Uncertainty principles compared for a Coulomb-plus-linear potential in three dimensions

(a) A particle in three dimensions has H = −∇² + V with V = 2r − 6/r (ħ²/2m = 1). E₀ is its lowest energy. Find which inequalities for the kinetic energy T bound E₀, and how well.
(b) E₀ is its lowest energy with angular momentum ℓ = 3. The rest is as in (a).

Bounds are rounded outwards (lower ones down, upper ones up). Gaps and percentages come from the rounded numbers as printed.

(a) The ground state has no node, so work among radial states. Here ∇²ψ = ψ″ + 2ψ′/r, with weight r².

The radial field r^q has divergence (q + 2)r^(q − 1), so Cauchy–Schwarz gives 4T⟨r^(2q)⟩ ≥ (q + 2)²⟨r^(q − 1)⟩². The power means ⟨r^k⟩^(1/k) grow with k.

Hardy, q = −1. T ≥ (1/4)⟨1/r²⟩, so H ≥ U = 2r − 6/r + 1/(4r²), and
  r²(U + 287/8) = 2r³ + 287r²/8 − 6r + 1/4 = (r − 1/12)²(2r + 215/6) + (3/8)(r − 1/18)² ≥ 0
gives E₀ ≥ −287/8 = −35.875.

Coulomb, q = 0. With s = 1/⟨1/r⟩, T ≥ 1/s², while ⟨r⟩ ≥ s and ⟨1/r⟩ = 1/s. So ⟨H⟩ ≥ F = 2s − 6/s + 1/s², and
  s²(F + 67/8) = 2s³ + 67s²/8 − 6s + 1 = (s − 1/3)²(2s + 19/3) + (27/8)(s − 8/27)² ≥ 0
gives E₀ ≥ −67/8 = −8.375.

Heisenberg, q = 1. With s = √⟨r²⟩, T ≥ 9/(4s²). But ⟨r⟩ ≤ s and ⟨1/r⟩ ≥ 1/s point the wrong way for 2r and −6/r, so the minimum of 2s − 6/s + 9/(4s²), about −2.606, is not shown to be a bound. Numerically it lies above E₀.

Sharing T. A share α holds off the attraction, as αT − 6⟨1/r⟩ ≥ −9/α by q = 0, and the rest uses q = 1/2, with s = ⟨r⟩ and T ≥ 25/(16s²). The best share is near 0.96. For α = 19/20 the rest is at least F = 2s + 5/(64s²), and
  s²(F − 5/4) = 2s³ − 5s²/4 + 5/64 = (s − 5/12)²(2s + 5/12) + 5/864 ≥ 0
gives E₀ ≥ −180/19 + 5/4 = −625/76 > −8.2237.

Upper bound. The mean energy of any trial state is at least E₀. The state ψ = e^(−ar) has ⟨rⁿ⁺¹⟩/⟨rⁿ⟩ = (n + 3)/(2a), and kinetic energy a². So ⟨H⟩ = a² + 3/a − 6a, which has a minimum near a = 3.15, and a = 16/5 gives E₀ ≤ 256/25 + 15/16 − 96/5 = −3209/400 = −8.0225.

A more flexible state does better. Take ψ = (1 + 3r/4)φ with φ = e^(−15r/4), so that ψ′/φ = −45r/16 − 3. Averaging over the normalized φ², ⟨rⁿ⁺¹⟩/⟨rⁿ⟩ = 2(n + 3)/15, so ⟨1/r⟩ = 15/4, ⟨r⟩ = 2/5, ⟨r²⟩ = 16/75 and ⟨r³⟩ = 32/225. Then
  norm = ⟨9r²/16 + 3r/2 + 1⟩ = 3/25 + 3/5 + 1 = 43/25
  kinetic = ⟨2025r²/256 + 135r/8 + 9⟩ = 27/16 + 27/4 + 9 = 279/16
  potential = ⟨9r³/8 + 3r² − 11r/8 − 9 − 6/r⟩ = 4/25 + 16/25 − 11/20 − 9 − 45/2 = −125/4
and E₀ ≤ (279/16 − 125/4)/(43/25) = −5525/688 < −8.0305.

So −8.2237 ≤ E₀ ≤ −8.0305, a gap of 1.9% of the kinetic energy (9.91). Numerically (uncertified) E₀ ≈ −8.03212. On the same scale the lower bounds −35.8750, −8.3750 and −8.2237 miss it by 281%, 3.5% and 1.9%, and the upper bounds −8.0225 and −8.0305 by 0.097% and 0.016%.

(b) Writing ψ = r³Yf(r), with Y a spherical harmonic, makes f a radial function in 9 dimensions, with ∇²f = f″ + 8f′/r and weight r⁸.

The radial field r^q has divergence (q + 8)r^(q − 1), so Cauchy–Schwarz gives 4T⟨r^(2q)⟩ ≥ (q + 8)²⟨r^(q − 1)⟩².

Hardy, q = −1. T ≥ (49/4)⟨1/r²⟩, so H ≥ U = 2r − 6/r + 49/(4r²), and
  r²(U − 4) = 2r³ − 4r² − 6r + 49/4 = 2r(r − 2)² + 4(r − 7/4)² ≥ 0
gives E₀ ≥ 4.

Coulomb, q = 0. With s = 1/⟨1/r⟩, T ≥ 16/s², while ⟨r⟩ ≥ s and ⟨1/r⟩ = 1/s. So ⟨H⟩ ≥ F = 2s − 6/s + 16/s², and
  s²(F − 79/16) = 2s³ − 79s²/16 − 6s + 16 = 2s(s − 2)² + (49/16)(s − 16/7)² ≥ 0
gives E₀ ≥ 79/16 > 4.937.

Heisenberg, q = 1. With s = √⟨r²⟩, T ≥ 81/(4s²). But ⟨r⟩ ≤ s and ⟨1/r⟩ ≥ 1/s point the wrong way for 2r and −6/r, so the minimum of 2s − 6/s + 81/(4s²), about 5.813, is not shown to be a bound. Numerically it lies above E₀.

Sharing T. A share α holds off the attraction, as αT − 6⟨1/r⟩ ≥ −9/(16α) by q = 0, and the rest uses q = 1/2, with s = ⟨r⟩ and T ≥ 289/(16s²). The best share is near 0.39. For α = 2/5 the rest is at least F = 2s + 867/(80s²), and
  s²(F − 53/8) = 2s³ − 53s²/8 + 867/80 = 2s(s − 9/4)² + (19/8)(s − 81/38)² + 141/3040 ≥ 0
gives E₀ ≥ −45/32 + 53/8 = 167/32 > 5.218.

Upper bound. Take f = φ = r^(7/4) e^(−11r/4), so that f′/φ = 7/(4r) − 11/4. Averaging over the normalized φ², ⟨rⁿ⁺¹⟩/⟨rⁿ⟩ = (2n + 25)/11, so ⟨1/r²⟩ = 121/483, ⟨1/r⟩ = 11/23 and ⟨r⟩ = 25/11. Then
  kinetic = ⟨121/16 − 77/(8r) + 49/(16r²)⟩ = 121/16 − 847/184 + 847/1104 = 2057/552
  potential = ⟨2r − 6/r⟩ = 50/11 − 66/23 = 424/253
and E₀ ≤ 2057/552 + 424/253 = 32803/6072 < 5.403.

A more flexible state does better. Take f = (1 − r/6)φ with φ = r^(3/2) e^(−7r/3), so that f′/φ = 7r/18 − 11/4 + 3/(2r). Averaging over the normalized φ², ⟨rⁿ⁺¹⟩/⟨rⁿ⟩ = 3(n + 12)/14, so ⟨1/r²⟩ = 98/495, ⟨1/r⟩ = 14/33, ⟨r⟩ = 18/7, ⟨r²⟩ = 351/49 and ⟨r³⟩ = 1053/49. Then
  norm = ⟨r²/36 − r/3 + 1⟩ = 39/196 − 6/7 + 1 = 67/196
  kinetic = ⟨49r²/324 − 77r/36 + 419/48 − 33/(4r) + 9/(4r²)⟩ = 13/12 − 11/2 + 419/48 − 7/2 + 49/110 = 1107/880
  potential = ⟨r³/18 − 2r²/3 + 11r/6 + 2 − 6/r⟩ = 117/98 − 234/49 + 33/7 + 2 − 28/11 = 633/1078
and E₀ ≤ (1107/880 + 633/1078)/(67/196) = 7233/1340 < 5.398.

So 5.218 ≤ E₀ ≤ 5.398, a gap of 4.9% of the kinetic energy (3.71). Numerically (uncertified) E₀ ≈ 5.3938. On the same scale the lower bounds 4.000, 4.937 and 5.218 miss it by 38%, 12% and 4.7%, and the upper bounds 5.403 and 5.398 by 0.25% and 0.11%.